Casimir bounds for spins 5/2 on a 12-site fragment of the triangular lattice

All 12 sites have spin s = 5/2. H = Σ J Sᵢ·Sⱼ over 17 bonds:
J = 1 on the path 1–2–…–6, the path 7–8–…–12, 3–5, 4–6, 5–7, 5–8, 6–8, 7–9, 8–10
Bound E₀, the lowest of its 2.2×10⁹ energies, by splitting H into solvable pieces.

Bounds are rounded outwards (lower ones down, upper ones up). Gaps, the slack and its shares come from the printed numbers.

If H is a sum of pieces, E₀ is at least the sum of their lowest eigenvalues. S(A) sums the spins on the sites A, so S(A)² = Σ s(s+1) + 2Σ Sᵢ·Sⱼ. Two such spins of sizes a and b, coupled to c (written a ⊗ b → c), have S(A)·S(B) = [c(c+1) − a(a+1) − b(b+1)]/2. Images are under (1 12)(2 11)(3 10)(4 9)(5 8)(6 7).

Minimizing each bond, E₀ ≥ −17×(5/2)×(5/2 + 1) = −148.75. That would need S₅·S(3,4,6,7,8) = −5×8.75 = −43.75, below its minimum −33.75.

A star is a site with some of its neighbours. A linear program shares the couplings among stars:
  0.5 S₅·S(3,4,6,7,8) ≥ −0.5×(5/2)×(25/2 + 1) = −16.875; likewise S₈·S(5,6,7,9,10)
  0.5 S₅·S(3,4,6,7) ≥ −0.5×(5/2)×(10 + 1) = −13.75; likewise S₈·S(6,7,9,10)
  S₂·S(1,3) ≥ −(5/2)×(5 + 1) = −15; likewise S₁₁·S(10,12)
  S₄·S(3,6) ≥ −(5/2)×(5 + 1) = −15; likewise S₉·S(7,10)
Pairs in several pieces get their full J: 2×0.5 = 1 on 3–5, 4–5, 5–6, 5–7, 5–8 (and pairs equivalent by symmetry). So E₀ ≥ −2×16.875 − 2×13.75 − 2×15 − 2×15 = −121.25. No weights do better: ⟨Sᵢ·Sⱼ⟩ = −8.75 on 1–2, 3–5, 4–6, 7–9, 8–10, 11–12; −6.25 on 2–3, 3–4, 4–5, 5–6, 5–7, 5–8, 6–8, 7–8, 8–9, 9–10, 10–11 obeys all such inequalities at this energy. But it makes S(3,4,5)² = 26.25 + 2×(−2×6.25 − 8.75) = −16.25, below its minimum 0.75.

Adding triangles:
  0.5 S₆·S(4,5,8) ≥ −0.5×(5/2)×(15/2 + 1) = −10.625; likewise S₇·S(5,8,9)
  S₂·S(1,3) ≥ −(5/2)×(5 + 1) = −15; likewise S₁₁·S(10,12)
  0.5 S(3,4,5)² ≥ 0.5×(1/2)×(3/2) = 0.375; likewise S(8,9,10)²
  0.25 S(5,6,8)² ≥ 0.25×(1/2)×(3/2) = 0.1875; likewise S(5,7,8)²
  0.5 S₄·S₆ ≥ −0.5×(5/2)×(5/2 + 1) = −4.375; likewise S₇·S₉
Pairs in several pieces get their full J: 2×0.5 = 1 on 4–6, 5–6, 5–7, 5–8 (and pairs equivalent by symmetry). Subtract the squares' s(s+1) terms, 4.5×8.75 = 39.375. So E₀ ≥ −2×10.625 − 2×15 + 2×0.375 + 2×0.1875 − 2×4.375 − 39.375 = −98.25. Bicliques such as S(3,6)·S(4,5) gain nothing.

S(A)², S(B)² and S(A)·S(B) commute, so mixed pieces are solvable too, bonded or not:
  −(7/100) S(4,9)·S(5,8) + (1/20) S(5,8)² is least at 5 ⊗ 3 → 8: −(7/100)×15 + (1/20)×12 = −9/20
  S₆·S(4,5,8) + (9/40) S(4,5,8)² is least at 5/2 ⊗ 11/2 → 3: (−65/4) + (9/40)×(143/4) = −1313/160 [2 images]
  S₂·S(1,3) ≥ −(5/2)×(5 + 1) = −15; likewise S₁₁·S(10,12)
  S₃·S(4,5) + (31/100) S(4,5)² is least at 5/2 ⊗ 4 → 3/2: (−25/2) + (31/100)×20 = −63/10 [2 images]
  −(19/50) S₄·S₈ ≥ −(19/50)×(5/2)×(5/2) = −19/8; likewise S₅·S₉
Pairs in several pieces get their full J: 31/50 + 9/20 − 7/100 = 1 on 4–5; 9/20 − 7/100 − 19/50 = 0 on 4–8; 2×9/20 + 1/10 = 1 on 5–8 (and pairs equivalent by symmetry). Subtract the squares' s(s+1) terms, (269/100)×(35/4) = 1883/80. So E₀ ≥ −9/20 − 2×1313/160 − 2×15 − 2×63/10 − 2×19/8 − 1883/80 = −351/4.

Any state's mean energy bounds E₀ from above. A collinear state with 2, 4, 5, 8, 9, 11 down frustrates 4–5, 5–8, 8–9 and gives −14×6.25 + 3×6.25 = −68.75. In a coupled state Sᵢ acts as gᵢS(A) (projection theorem), with g = 1 at first. Joining A to B adds the energy K times the product S(A)·S(B), where K = Σ J gᵢgⱼ over the bonds between them:
  Align S(1,3) to 5: g = 1/2.
  Align S(5,9) to 5: g = 1/2.
  Align S(10,12) to 5: g = 1/2.
  S(1,3) with S₂, 5 ⊗ 5/2 → 5/2: product (8.75 − 30 − 8.75)/2 = −15, K = 2×1×(1/2) = 1, energy −15; g scales by (30 − 15)/8.75 = 12/7 and −5/7.
  S(1,2,3) with S₆, 5/2 ⊗ 5/2 → 5: product (30 − 8.75 − 8.75)/2 = 6.25, K = 0, energy 0; g scales by 1/2 and 1/2.
  S(1,2,3,6) with S₄, 5 ⊗ 5/2 → 5/2: product (8.75 − 30 − 8.75)/2 = −15, K = 1×(3/7) + 1×(1/2) = 13/14, energy −195/14; g scales by (30 − 15)/8.75 = 12/7 and −5/7.
  S(10,12) with S₁₁, 5 ⊗ 5/2 → 5/2: product (8.75 − 30 − 8.75)/2 = −15, K = 2×1×(1/2) = 1, energy −15; g scales by (30 − 15)/8.75 = 12/7 and −5/7.
  S(1,2,3,4,6) with S(10,11,12), 5/2 ⊗ 5/2 → 5: product (30 − 8.75 − 8.75)/2 = 6.25, K = 0, energy 0; g scales by 1/2 and 1/2.
  S(1,2,3,4,6,10,11,12) with S₇, 5 ⊗ 5/2 → 15/2: product (63.75 − 30 − 8.75)/2 = 12.5, K = 0, energy 0; g scales by (30 + 12.5)/63.75 = 2/3 and 1/3.
  S(1,2,3,4,6,7,10,11,12) with S(5,9), 15/2 ⊗ 5 → 7/2: product (15.75 − 63.75 − 30)/2 = −39, K = 1×(12/49)×(1/2) + 1×(−5/21)×(1/2) + 2×1×(2/7)×(1/2) + 2×1×(1/3)×(1/2) = 61/98, energy −2379/98; g scales by (63.75 − 39)/15.75 = 11/7 and −4/7.
  S(1…7,9,10,11,12) with S₈, 7/2 ⊗ 5/2 → 1: product (2 − 15.75 − 8.75)/2 = −11.25, K = 2×1×(−2/7) + 2×1×(22/49) + 1×(11/21) = 125/147, energy −1875/196.
So E₀ ≤ −2×15 − 195/14 − 2379/98 − 1875/196 < −77.770, with S = 1.

method | certified E₀ | relative gap to −82.307
17 bonds | ≥ −148.750 | 81%
+ 78 stars | ≥ −121.250 | 47%
+ 6 triangles | ≥ −98.250 | 19%
+ 5 bicliques | ≥ −98.250 | 19%
9 pieces as above | ≥ −87.750 | 6.6%
best mixed pieces found on pairs, ≤ 6 connected sites, stars or bicliques (0.8 s) | ≥ −87.600 | 6.4%
SDP, ⟨O†O⟩ ≥ 0 for O linear in the spins (36 moments, <0.1 s) | ≥ −99.131 | 20%
SDP, O quadratic (1167 moments, 1 s) | ≥ −82.920 | 0.74%
collinear | ≤ −68.750 | 16%
coupled | ≤ −77.770 | 5.5%
matrix-product state (80 multiplets kept, S = 2, 3 s) | ≤ −82.307 | 0

Uncertified ⟨Sᵢ·Sⱼ⟩, averaged over images, in the matrix-product state (coupled state in brackets): −7.80 (−7.50) on 1–2, −6.83 (−7.50) on 2–3, −5.68 (−6.00) on 3–4, −5.31 (−4.91) on 3–5, 1.08 (3.93) on 4–5, −6.91 (−7.00) on 4–6, −3.55 (−5.73) on 5–6, −6.06 (−5.78) on 5–7, −0.23 (3.21) on 5–8. The last split's slack, −82.307 + 87.75 = 5.443, divides among its pieces by how far their means in that state (from unrounded correlations) exceed their minima:
piece | mean | minimum | share with images
S₃·S(4,5) + 0.31 S(4,5)² | −4.89 | −6.3 | 52%
S₆·S(4,5,8) + 0.225 S(4,5,8)² | −7.69 | −1313/160 | 19%
S₂·S(1,3) | −14.63 | −15 | 14%
−0.38 S₄·S₈ | −2.14 | −2.375 | 9%
−0.07 S(4,9)·S(5,8) + 0.05 S(5,8)² | −0.09 | −0.45 | 7%
Rounding makes the shares total 101%.